Closed-walk bounds for the Γ-matrix Kitaev model on a modulated square lattice, K = (3, 1, 2)

Spins 3/2, each with five anticommuting Hermitian matrices Γ that square to 1, sit on an infinite square lattice with a periodic pattern of couplings. Its 2D cell has four sites (A1, A2, B1, B2), and A2(1,0) is A2 shifted by (1,0) cells. Each cell's eight bonds form three symmetry classes:
class 1, K₁ = 3: A1–A2, A1–A2(1,0) (making chains)
class 2, K₂ = 1: A1–B1, A1–B1(1,0), A2–B2(0,1), A2–B2(1,1) (making chains)
class 3, K₃ = 2: B1–B2, B1–B2(1,0) (making chains)
A site uses a different Γ for each of its bonds in H = Σ K ΓᵢΓⱼ. Bound the ground-state energy per site, e, without assuming a flux sector.

Bounds are rounded outwards (lower ones down, upper ones up), and any percentage after “over” down. Gaps come from the printed bounds.

Kitaev's mapping turns H into free Majorana fermions with conserved bond signs uᵢⱼ = −uⱼᵢ = ±1. For the best signs, e = −⟨|ε|⟩/2, averaged over the eigenvalues ε of Mᵢⱼ = iKuᵢⱼ. Row sums show |ε| ≤ 8. The moments μₙ = ⟨εⁿ⟩ count closed walks, and odd loops cancel against their reverses. Let w₁, w₂, w₃, w₄, w₅ be the mean product of iu around these loops, from −1 (π flux) to 1:
w₁: A1–A2(1,0)–A1(1,0)–B1(1,0), two squares a cell
w₂: A1–B1–B2(1,0)–B1(1,0), two squares a cell
w₃: A1–B1–B2(1,0)–B1(1,0)–A1(1,0)–A2(1,0), four hexagons a cell
w₄: A1–A2–B2(1,1)–A2(1,0)–A1(1,0)–B1(1,0), two hexagons a cell
w₅: A1–B1–B2–A2(0,−1)–B2(1,0)–B1(1,0), two hexagons a cell
With ΣK² = 20 at A1 and 10 at B1,
  μ₂ = 15
  μ₄ = 401 + 36w₁ + 16w₂
  μ₆ = 12930 + 2700w₁ + 960w₂ + 432w₃ + 54w₄ + 24w₅
  μ₈ = 455197 + 151200w₁ + 46560w₂ + 36288w₃ + 6264w₄ + 2304w₅ + 9432v
where −1 ≤ v ≤ 1 averages the 36 further loops a cell that 8 steps can trace.

Cauchy–Schwarz gives e ≥ −√μ₂/2 ≥ −1.9365. An even polynomial that touches t = |ε| from above at 5/2 and 11/2 uses more:
  940775 + 242124t² − 5552t⁴ + 64t⁶ − 901120t = (2t − 5)²(2t − 11)²(311 + 64t + 4t²) ≥ 0.
Averaging gives 901120⟨|ε|⟩ ≤ 3173803 − 27072w₁ − 27392w₂ + 27648w₃ + 3456w₄ + 1536w₅, which is at most 3260907, at w₁ = −1, w₂ = −1, w₃ = 1, w₄ = 1 and w₅ = 1. So e ≥ −3260907/1802240 > −1.8094.

For a trial sector, take u = 1 along each bond as listed, but −1 on A1–A2(1,0) and B1–B2, repeated in every cell. Then w₁ = −1, w₂ = −1, w₃ = 1, w₄ = 1 and w₅ = 1, and this sector has μ₄ = 349 and μ₆ = 9780. Hölder's inequality gives e ≤ −√(μ₂³/μ₄)/2 ≤ −1.5548, and polynomials under |ε| of degree 8 and 60 give −1.7187 and −1.7810. An uncertified band sum is −1.7814.

Any even polynomial above |ε| on [0, 8] bounds e from below once every loop is given its worst flux. A linear program picks one of each degree, and Sturm's theorem checks it. The last two columns describe the uncertified optimum, and like the gap they use the loop relations.
degree | loop types | e ≥ | with loop relations | relative gap to −1.7810 | touches at t | w₁, w₂, w₃, w₄
2 | 0 | −1.9365 | −1.9365 | 8.7% | 3.9 | –
4 | 2 | −1.8754 | −1.8754 | 5.3% | 3.5, 8.0 | −1, −1
6 | 5 | −1.8092 | −1.8092 | 1.6% | 2.6, 5.5 | −1, −1, 1, 1
8 | 19 | −1.8071 | −1.8038 | 1.3% | 2.5, 5.3, 8.0 | −1, −1, 1, 1
10 | 67 | −1.8013 | −1.7904 | 0.53% | 1.9, 4.0, 5.8 | −1, −1, 1, 1
The 2462 loop relations at degree 10 are among the linear inequalities that follow when two loops' signs fix that of a third.

The best lower bound is the table's entry for degree 10 with loop relations, from a separate polynomial that isn't printed. So −1.7904 ≤ e ≤ −1.7810. At degree 10 with the loop relations, w₁ ≥ −0.73 would force e ≥ −1.7807, so over 86% of those squares have π flux; and w₂ ≥ −0.71 would force e ≥ −1.7806, so over 85% of those squares have π flux; and w₃ ≤ 0.74 would force e ≥ −1.7809, so over 87% of those hexagons have zero flux. Only w₁, w₂ and w₃ were tested in this way.